Ground-state phase diagram of the lattice gas on the checkerboard lattice

The infinite checkerboard lattice consists of the integer points (x, y) with x + y odd, with metric R² = x² + y². Only symmetries that also keep the grid of points with x and y both even count. Each site has an occupation n = 0 or 1, and H = Σ V nᵢnⱼ + Σ Y nᵢnⱼnₖnₗ − Σ μ nᵢ, counting each pair once, with couplings labelled by symmetry class. Y acts on every image of the square (1,0), (0,1), (2,1), (1,2) (1/2 per site).

class | R² | example | pairs per site
1 | 2 | (1,0) to (0,1) | 2
2 | 4 | (−1,0) to (1,0) | 1

Bound the ground-state energy per site, E₀, for all real V₁, V₂, Y and μ.

With spatial averages θ = ⟨n⟩, P = ⟨nᵢnⱼ⟩ and U = ⟨nᵢnⱼnₖnₗ⟩, the energy per site is E = −μθ + 2V₁P₁ + V₂P₂ + (1/2)YU. An inequality that holds in every state of a small cluster can be averaged over all the cluster's symmetry images. That makes it a linear constraint on these moments in any configuration, periodic or not. Below, a, b, c, … are the values on a cluster's sites, in order, and brackets give the classes of their pairs.

On the pair a (−1,0), b (1,0) [in class 2], L₁ = ⟨b(1−a)⟩ = θ − P₂ ≥ 0.
On the sites of L₁, L₂ = ⟨(1−a)(1−b)⟩ = 1 − 2θ + P₂ ≥ 0.
On (1,0), (0,1) [in class 1], L₃ = ⟨(1−a)(1−b)⟩ = 1 − 2θ + P₁ ≥ 0.
On the right triangle a (−1,0), b (1,0), c (0,1) [ac, bc in class 1; ab in 2], the integer N = a+b−c has ⟨N⟩ = θ and ⟨N²⟩ = 3θ − 4P₁ + 2P₂, so N(N−1) ≥ 0 gives L₄ = θ − 2P₁ + P₂ ≥ 0.
On the square a (1,0), b (0,1), c (2,1), d (1,2), add these lines, whose means follow the arrows:
  ab + ac + bd + cd → 4P₁
  −4abcd → −4U
Over 2⁴ states the least sum is 0, so L₅ = P₁ − U ≥ 0.
On the sites of L₅, add:
  2(a + b + c + d) → 8θ
  −3(ab + ac + bd + cd) → −12P₁
  4abcd → 4U
Over 2⁴ states the least sum is 0, so L₆ = 2θ − 3P₁ + U ≥ 0.
On the square a (0,−1), b (−1,0), c (1,0), d (0,1) [ab, ac, bd, cd in 1; ad, bc in 2], N = a+b+c+d has ⟨N⟩ = 4θ and ⟨N²⟩ = 4θ + 8P₁ + 4P₂, so (N−1)(N−2) ≥ 0 gives L₇ = 1 − 4θ + 4P₁ + 2P₂ ≥ 0.
On the sites of L₇, N = a+b+c+d has ⟨N⟩ = 4θ and ⟨N²⟩ = 4θ + 8P₁ + 4P₂, so (N−2)(N−3) ≥ 0 gives L₈ = 3 − 8θ + 4P₁ + 2P₂ ≥ 0.

These, with the obvious P₂ ≥ 0 and U ≥ 0, enclose a polytope with 10 vertices. As E is linear, its least value at a vertex bounds E₀ from below.

vertex | k with Lₖ = 0 | θ | P₁ | P₂ | U | E
I | 1, 2, 3, 4, 5, 6 | 1 | 1 | 1 | 1 | (4V₁ + 2V₂ + Y − 2μ)/2
II | 1, 3, 5, 7, 8 | 1/2 | 0 | 1/2 | 0 | (V₂ − μ)/2
III | 1, 4, 5, 6 | 0 | 0 | 0 | 0 | 0
IV | 1, 3, 6 | 3/4 | 1/2 | 3/4 | 0 | (4V₁ + 3V₂ − 3μ)/4
V | 2, 3, 5, 8 | 3/4 | 1/2 | 1/2 | 1/2 | (4V₁ + 2V₂ + Y − 3μ)/4
VI | 2, 3, 6, 8 | 3/4 | 1/2 | 1/2 | 0 | (4V₁ + 2V₂ − 3μ)/4
VII | 2, 4, 7, 8 | 1/2 | 1/4 | 0 | 0 | (V₁ − μ)/2
VIII | 5, 7 | 1/4 | 0 | 0 | 0 | −μ/4
IX | 2, 4, 5, 7, 8 | 1/2 | 1/4 | 0 | 1/4 | (4V₁ + Y − 4μ)/8
X | 2, 4, 6 | 3/5 | 2/5 | 1/5 | 0 | (4V₁ + V₂ − 3μ)/5

Periodic structures realize these:
I: the full lattice.
II: particles only where x ≡ 1 mod 2 (2-site cell).
III: the empty lattice.
IV: vacancies only where y ≡ 0 mod 4 (4-site cell).
V: vacancies only where y ≡ 1 mod 4 (4-site cell).
VI: vacancies only at (1,0), with periods (2,2), (2,−2) (4-site √2×√2 cell).
VII: particles only where x + y ≡ 1 mod 4 (4-site √2×√2 cell).
VIII: particles only at (0,1), with periods (2,2), (2,−2) (4-site √2×√2 cell).
IX: particles only at (1,0), (0,1), (2,1), (1,2), with periods (4,0), (0,4) (8-site 2×2 cell).
X: vacancies only where 2x − y ≡ 0, 1, 7, 8 mod 10 (10-site √5×√5 cell).

As all 10 are realized, the bound is always exact. A realized vertex is a ground state wherever no adjacent vertex (in brackets) is lower, for example:
VIII: 2V₂ ≥ μ (II), μ ≥ 0 (III), 2V₁ ≥ μ (VII), 4V₁ + Y ≥ 2μ (IX).
IX: 12V₁ + 8V₂ + 3Y ≥ 4μ (I), 4V₂ ≥ 4V₁ + Y (II), 4μ ≥ 4V₁ + Y (III), 4V₁ + 4V₂ + Y ≥ 2μ (V), Y ≤ 0 (VII), 2μ ≥ 4V₁ + Y (VIII).
X: 12V₁ + 8V₂ + 5Y ≥ 4μ (I), 3μ ≥ 4V₁ + V₂ (III), 4V₁ + 6V₂ ≥ 3μ (VI), μ ≥ 3V₁ + 2V₂ (VII).

The last table starts from the box in which each moment has its own range, and admits the Lₖ by cluster size. It counts the region's vertices and those that a structure realizes. The searches whose results were kept took 0.04 s, with candidate clusters and inequalities already listed.

inequalities | vertices | realized | relative volume
none | 16 | 2 | 91.4
up to 2 sites | 12 | 3 | 19.0
up to 3 sites | 10 | 4 | 5.71
up to 4 sites | 10 | 10 | 1.00